Matching powers in a factorization for a decic potential in five dimensions

(a) A particle in five dimensions has H = −∇² + V with V = r¹⁰/4 − 3r⁸/2 + 13r⁶/4 − 15r⁴/2 + 13r² (ħ²/2m = 1). E₀ is its lowest energy. Choose the factorization so as to cancel as much of V as possible. Does it give E₀ exactly?
(b) A particle in five dimensions has H = −∇² + V with V = r¹⁰/4 − 3r⁸/2 + 13r⁶/4 − 19r⁴/2 + 19r² (ħ²/2m = 1). E₀ is its lowest energy with angular momentum ℓ = 2. The rest is as in (a).

Bounds are rounded outwards (lower ones down, upper ones up). Gaps and percentages come from the rounded numbers as printed.

(a) The ground state has no node, so work among radial states. Here ∇²ψ = ψ″ + 4ψ′/r, with weight r⁴.

For real W(r), integrating ‖ψ′ + Wψ‖² by parts gives H = A†A + U, with A = d/dr + W and U = V + div W − W², where div W = W′ + 4W/r (it is enough to treat ψ that vanish near r = 0). As A†A ≥ 0, E₀ ≥ inf U, and a number lies under U if the difference can be written with no negative term. Take W = ar⁵ + br³ + kr, and cancel the coefficients in U of
  r¹⁰: 1/4 − a² = 0, take a = 1/2
  r⁸: −2ab − 3/2 = −b − 3/2 = 0, so b = −3/2
  r⁶: −2ak − b² + 13/4 = 1 − k = 0, so k = 1

With W = r⁵/2 − 3r³/2 + r,
  div W = 9r⁴/2 − 21r²/2 + 5 and W² = r¹⁰/4 − 3r⁸/2 + 13r⁶/4 − 3r⁴ + r²
  U = 3r²/2 + 5
  U − 5 = 3r²/2 ≥ 0
so E₀ ≥ 5, though not with equality, as U isn't constant.

It pays to cancel less. For W = 2r⁵/5 − r³ + 8/(5r),
  div W = 18r⁴/5 − 7r² + 24/(5r²) and W² = 4r¹⁰/25 − 4r⁸/5 + r⁶ + 32r⁴/25 − 16r²/5 + 64/(25r²)
  U = 9r¹⁰/100 − 7r⁸/10 + 9r⁶/4 − 259r⁴/50 + 46r²/5 + 56/(25r²)
  r²(U − 22/3) = 9r¹²/100 − 7r¹⁰/10 + 9r⁸/4 − 259r⁶/50 + 46r⁴/5 − 22r²/3 + 56/25 = (r² − 2/3)²[(9/100)r⁴(r² − 29/9)² + (113/225)(r² − 3)² + r²/150 + 22/675] + 148r²/2025 + 1316/6075 ≥ 0
so E₀ ≥ 22/3 > 7.3.

Upper bound. The mean energy of any trial state is at least E₀. The state ψ = e^(−ar²/2) has ⟨rⁿ⁺²⟩/⟨rⁿ⟩ = (n + 5)/(2a), and kinetic energy 5a/2. So ⟨H⟩ = 5a/2 + 45045/(128a⁵) − 10395/(32a⁴) + 4095/(32a³) − 525/(8a²) + 65/(2a), which has a minimum near a = 2.01, and a = 5/2 gives E₀ ≤ 25/4 + 9009/2500 − 2079/250 + 819/100 − 21/2 + 13 = 30569/2500 < 12.3.

So 7.3 ≤ E₀ ≤ 12.3, a gap of 47% of the zero-point energy (10.7). Numerically (uncertified) E₀ ≈ 8.59. On the same scale the lower bounds 5.0 and 7.3 miss it by 34% and 12%, and the upper by 35%.

(b) Writing ψ = r²Yf(r), with Y a spherical harmonic, makes f a radial function in 9 dimensions, with ∇²f = f″ + 8f′/r and weight r⁸.

For real W(r), integrating ‖f′ + Wf‖² by parts gives H = A†A + U, with A = d/dr + W and U = V + div W − W², where div W = W′ + 8W/r (it is enough to treat f that vanish near r = 0). Take W = ar⁵ + br³ + kr, and cancel the coefficients in U of
  r¹⁰: 1/4 − a² = 0, take a = 1/2
  r⁸: −2ab − 3/2 = −b − 3/2 = 0, so b = −3/2
  r⁶: −2ak − b² + 13/4 = 1 − k = 0, so k = 1

With W = r⁵/2 − 3r³/2 + r,
  div W = 13r⁴/2 − 33r²/2 + 9 and W² = r¹⁰/4 − 3r⁸/2 + 13r⁶/4 − 3r⁴ + r²
  U = 3r²/2 + 9
  U − 9 = 3r²/2 ≥ 0
so E₀ ≥ 9, though not with equality, as U isn't constant.

Upper bound. Take f = φ = r^(33/2) e^(−7r²/2), so that f′/φ = 33/(2r) − 7r. Averaging over the normalized φ², ⟨rⁿ⁺²⟩/⟨rⁿ⟩ = (n + 42)/14, so ⟨1/r²⟩ = 7/20, ⟨r²⟩ = 3, ⟨r⁴⟩ = 66/7, ⟨r⁶⟩ = 1518/49, ⟨r⁸⟩ = 36432/343 and ⟨r¹⁰⟩ = 910800/2401. Then
  kinetic = ⟨49r² − 231 + 1089/(4r²)⟩ = 147 − 231 + 7623/80 = 903/80
  potential = ⟨r¹⁰/4 − 3r⁸/2 + 13r⁶/4 − 19r⁴/2 + 19r²⟩ = 227700/2401 − 54648/343 + 9867/98 − 627/7 + 57 = 17403/4802
and E₀ ≤ 903/80 + 17403/4802 < 15.0.

So 9.0 ≤ E₀ ≤ 15.0, a gap of 34% of the height above the bottom of the well (17.8). Numerically (uncertified) E₀ ≈ 13.44. On the same scale the lower bound misses it by 25%, and the upper by 8.8%.